Bounds on the lowest ²B₃u and ⁴B₃u levels of BeH₄⁵⁺ (flat bow tie, R = 1.5 bohr)

Three electrons move in the continuum around fixed nuclei: the equilateral triangles Be–H(1)–H(2) and Be–H(3)–H(4), of side R, point in opposite directions from Be, in one plane, with H(1) on the same side as H(3), where R = 1.5. In atomic units Ĥ = h₁ + h₂ + h₃ + 1/r₁₂ + 1/r₁₃ + 1/r₂₃, with h = −∇²/2 − 4/r_Be − 1/r_H(1) − 1/r_H(2) − 1/r_H(3) − 1/r_H(4). Energies omit the nuclear repulsion, 2·1/1.5 + 4·4/1.5 + 2·1/2.598 + 2·1/3 ≈ 13.436. The point group is D2h, with Be at (0, 0, 0) and H(1) at (−1.30, 0.75, 0) and the others placed by symmetry. In each of the sectors ²B₃u (transforming like x) and ⁴B₃u, the levels are E₀ ≤ E₁ ≤ …, with each multiplet counted once. Enclose E₀.

Bounds are rounded outwards (lower ones and ρ down, upper ones up). Percentage gaps come from the printed numbers.

The simplest bound unites the centres. With the hydrogen-like g_A = −∇²/2 − 8/r_A, h = (1/2)g_Be + (1/8)g_H(1) + (1/8)g_H(2) + (1/8)g_H(3) + (1/8)g_H(4), so dropping the repulsion and filling each g's shells gives at least −72 for doublets (1s² 2s) and −48 for quartets (1s 2s 2p). The states of h below −1.47 are counted by the eigenvalues above 1 of its Birman–Schwinger kernel. Expanding that in 1925 Sturmians, with a bound on the rest, shows that eigenvalue number 31 is at most 0.976, so there are only 30: 8×ag + 5×b₃u + 5×b₂u + 5×b₁u + 2×b₁g + 2×b₂g + 2×b₃g + au. Gaussian orbitals |i⟩ approximate those, and 2×b₂u + 2×b₁u + b₁g + 2×b₃u + 4×ag + b₂g + b₃g more allow for correlation. Bounds on their residuals prove h ≥ Σ eᵢ|i⟩⟨i| − 1.47(1 − P), where P projects on all 43. These are the main ones used below, with their radius about the centre of charge, their mean inverse distance from each kind of centre (which shows where they sit) and their e:

orbital | √⟨r²⟩ | ⟨1/r_Be⟩ | ⟨1/r_H(1)⟩ | e
1ag | 0.433 | 4.00 | 0.67 | −10.678
1b₃u | 1.26 | 1.02 | 0.77 | −4.969
2ag | 1.43 | 1.09 | 0.73 | −4.661
1b₂u | 1.22 | 1.07 | 0.67 | −4.559
1b₁u | 1.2 | 1.12 | 0.59 | −4.321
1b₁g | 1.7 | 0.67 | 0.76 | −3.437
3ag | 1.7 | 0.75 | 0.62 | −3.159
2b₃u | 2.1 | 0.78 | 0.60 | −2.851
4ag | 1.9 | 0.64 | 0.51 | −2.719
3b₃u | 2.4 | 0.47 | 0.49 | −2.058
4b₃u | 2.6 | 0.46 | 0.46 | −1.958

Without repulsion a configuration has its bare energy, the sum of its e. Bazley's projection restores part of the repulsion: by Cauchy–Schwarz, 1/r₁₂ is at least the operator that is (Q r₁₂ Q)⁻¹ on a set Q of orbital pairs and 0 elsewhere. One use of it is to split Ĥ into pairs, as half the sum of hᵢ + hⱼ + 2/rᵢⱼ. Each term is then above −13.981 (³B₃u) as a triplet and −17.244 (¹Ag) as a singlet. That gives (3/4)(−13.981 − 17.244) ≥ −23.419 for doublets, which have on average 3/2 pairs of each kind, and (3/2)(−13.981) ≥ −20.972 for quartets, whose three pairs are all triplets. With the three projected repulsions kept together, a state with an electron outside P is only known to lie above the other two electrons' bound plus that electron's −1.47. That is a ceiling on the bounds, at −19.213 − 1.47 = −20.683 for doublets and −14.777 − 1.47 = −16.247 for quartets. With all pairs in Q, the sectors with the lowest bounds are:

sector | lowest configuration | bare | configurations | E₀ ≥
²B₃u | (1ag)² 1b₃u | −10.678 − 10.678 − 4.969 = −26.325 | 3450 | −22.496
²Ag | (1ag)² 2ag | −10.678 − 10.678 − 4.661 = −26.017 | 3734 | −22.330
²B₂u | (1ag)² 1b₂u | −10.678 − 10.678 − 4.559 = −25.915 | 3450 | −22.045
²B₁u | (1ag)² 1b₁u | −10.678 − 10.678 − 4.321 = −25.677 | 3450 | −21.748
²B₁g | (1ag)² 1b₁g | −10.678 − 10.678 − 3.437 = −24.793 | 3170 | −21.417
⁴B₃u | 1ag 1b₃u 2ag | −10.678 − 4.969 − 4.661 = −20.308 | 1578 | −18.198
⁴B₁g | 1ag 1b₃u 1b₂u | −10.678 − 4.969 − 4.559 = −20.206 | 1522 | −17.840
⁴B₂u | 1ag 2ag 1b₂u | −10.678 − 4.661 − 4.559 = −19.898 | 1578 | −17.711
⁴B₂g | 1ag 1b₃u 1b₁u | −10.678 − 4.969 − 4.321 = −19.968 | 1522 | −17.559
⁴B₁u | 1ag 2ag 1b₁u | −10.678 − 4.661 − 4.321 = −19.660 | 1578 | −17.413

The next bare energies in ²B₃u are (1ag)² 2b₃u at −24.207, (1ag)² 3b₃u at −23.414 and (1ag)² 4b₃u at −23.314. The next bare energies in ⁴B₃u are 1ag 1b₃u 3ag at −18.806, 1ag 1b₂u 1b₁g at −18.674 and 1ag 1b₃u 4ag at −18.366. With Q limited to pairs of the lowest orbitals (48 s in all), the ceiling and the first two levels' bounds are:

orbitals | ²B₃u ceiling | E₀ ≥ | E₁ ≥ | ⁴B₃u ceiling | E₀ ≥ | E₁ ≥
2 | −20.995 | −22.903 | −22.377 | −16.810 | −19.525 | −18.676
3 | −20.936 | −22.838 | −22.318 | −16.708 | −18.676 | −18.343
4 | −20.934 | −22.836 | −22.316 | −16.470 | −18.343 | −18.016
6 | −20.932 | −22.831 | −22.314 | −16.325 | −18.341 | −18.015
9 | −20.918 | −22.775 | −21.507 | −16.286 | −18.297 | −17.536
13 | −20.897 | −22.753 | −21.486 | −16.284 | −18.274 | −16.895
30 | −20.880 | −22.725 | −21.091 | −16.275 | −18.256 | −16.862
36 | −20.876 | −22.714 | −21.079 | −16.272 | −18.250 | −16.845
43 | −20.683 | −22.496 | −20.856 | −16.247 | −18.198 | −16.810

For a normalized ψ of K symmetrized correlated Gaussians, λ = ⟨Ĥ⟩ is an upper bound and r = (Ĥ − λ)ψ is the residual. If λ < ρ ≤ E₁, then (Ĥ − E₀)(Ĥ − ρ) ≥ 0, which gives Temple's E₀ ≥ λ − ‖r‖²/(ρ − λ). Even with half its kinetic energy, h is certified to stay above −21. So with T the electrons' kinetic energy and any s > 0, Ĥ + c ≥ (T + s)/2 for c = 63 + s/2. Dividing the product by Ĥ + c discounts the residual's short wavelengths, and gives the weighted bound E₀ ≥ λ − μ(ρ + c)/(ρ − λ) for a certified μ ≥ 2⟨r|(T + s)⁻¹|r⟩. Both norms are rounded up far enough to cover the rounding of λ.

²B₃u has ρ = −20.856, s = 20 and c = 73:

K | λ | ‖r‖² | μ | Temple's bound | weighted bound | seconds
2 | −21.841 | 119 | 0.677 | −142.7 | −57.681 | 0.3
4 | −22.090 | 83.7 | 0.227 | −90.0 | −31.683 | 0.7
8 | −22.209 | 46.3 | 0.0802 | −56.5 | −25.300 | 1.6
16 | −22.244 | 30.2 | 0.0259 | −44.1 | −23.218 | 4.8
32 | −22.255 | 15.3 | 0.00687 | −33.2 | −22.512 | 17
64 | −22.2588 | 9.98 | 0.00168 | −29.38 | −22.3213 | 63
128 | −22.2594 | 3.89 | 0.000330 | −25.04 | −22.2717 | 240

In the last row ρ − λ = 1.4034, so the weighted bound subtracts 0.000330·52.144/1.4034 ≤ 0.0123.

⁴B₃u has ρ = −16.81, s = 20 and c = 73:

K | λ | ‖r‖² | μ | Temple's bound | weighted bound | seconds
2 | −17.787 | 80.9 | 0.512 | −100.6 | −47.234 | 0.3
4 | −18.009 | 58.1 | 0.196 | −66.5 | −27.195 | 0.7
8 | −18.117 | 38.7 | 0.0686 | −47.8 | −21.067 | 1.8
16 | −18.152 | 20.2 | 0.0187 | −33.3 | −18.935 | 5.9
32 | −18.162 | 13.0 | 0.00597 | −27.78 | −18.411 | 19
64 | −18.1654 | 6.93 | 0.00151 | −23.28 | −18.2280 | 63
128 | −18.1660 | 3.44 | 0.000320 | −20.71 | −18.1793 | 240

In the last row ρ − λ = 1.3560, so the weighted bound subtracts 0.000320·56.19/1.3560 ≤ 0.0133.

Here are the lower bounds together. In brackets is each one's gap to the best upper bound, relative to the ionization energy (the ion's ground energy, from a separate trial function, less this level's upper bound: −18.993 + 22.259 = 3.266 for ²B₃u) and the mean electron repulsion (1.996 for ⁴B₃u).

method | ²B₃u | ⁴B₃u
united centres | −72 (1523%) | −48 (1495%)
bare | −26.325 (124%) | −20.308 (107%)
pairs | −23.419 (36%) | −20.972 (141%)
Bazley, 43 orbitals | −22.496 (7.2%) | −18.198 (1.6%)
Temple | −25.04 (85%) | −20.71 (127%)
weighted | −22.2717 (0.38%) | −18.1793 (0.67%)
E₀ ∈ | [−22.2717, −22.2594] | [−18.1793, −18.1660]

⁴B₃u − ²B₃u is in [4.0801, 4.1057], and the first row whose bound on ⁴B₃u proves that order is "bare". Adding at least 13.436 for the centres puts ²B₃u above −8.836, at least 5.261 above separated ground-state Be²⁺ + H + H⁺ + H⁺ + H⁺ (at most −(4 − 5/16)² − 1/2 ≤ −14.097, by a screened 1s² trial function). Adding at least 13.436 for the centres puts ⁴B₃u above −4.744, at least 4.256 above separated ground-state Be³⁺ + H + H + H⁺ + H⁺ (−8 − 1/2 − 1/2 = −9). With only ²Ag ≥ −22.330 from Bazley's projection, this does not prove ²B₃u to be the lowest doublet. The lowest quartet is ⁴B₃u, as the same methods give ⁴B₁g ≥ −17.840, ⁴B₂u ≥ −17.711, ⁴B₂g ≥ −17.559 and at least −17.413 in every other sector. The last trial functions have these means, which are not bounds (Σ runs over the electrons or their pairs, and equivalent centres are averaged):

state | kinetic energy | r₁₂ | Σ1/rᵢⱼ | Σ1/r_Be | Σ1/r_H(1)
²B₃u | 14.979 | 1.23 | 3.700 | 8.129 | 2.105
⁴B₃u | 11.661 | 1.83 | 1.996 | 5.782 | 2.173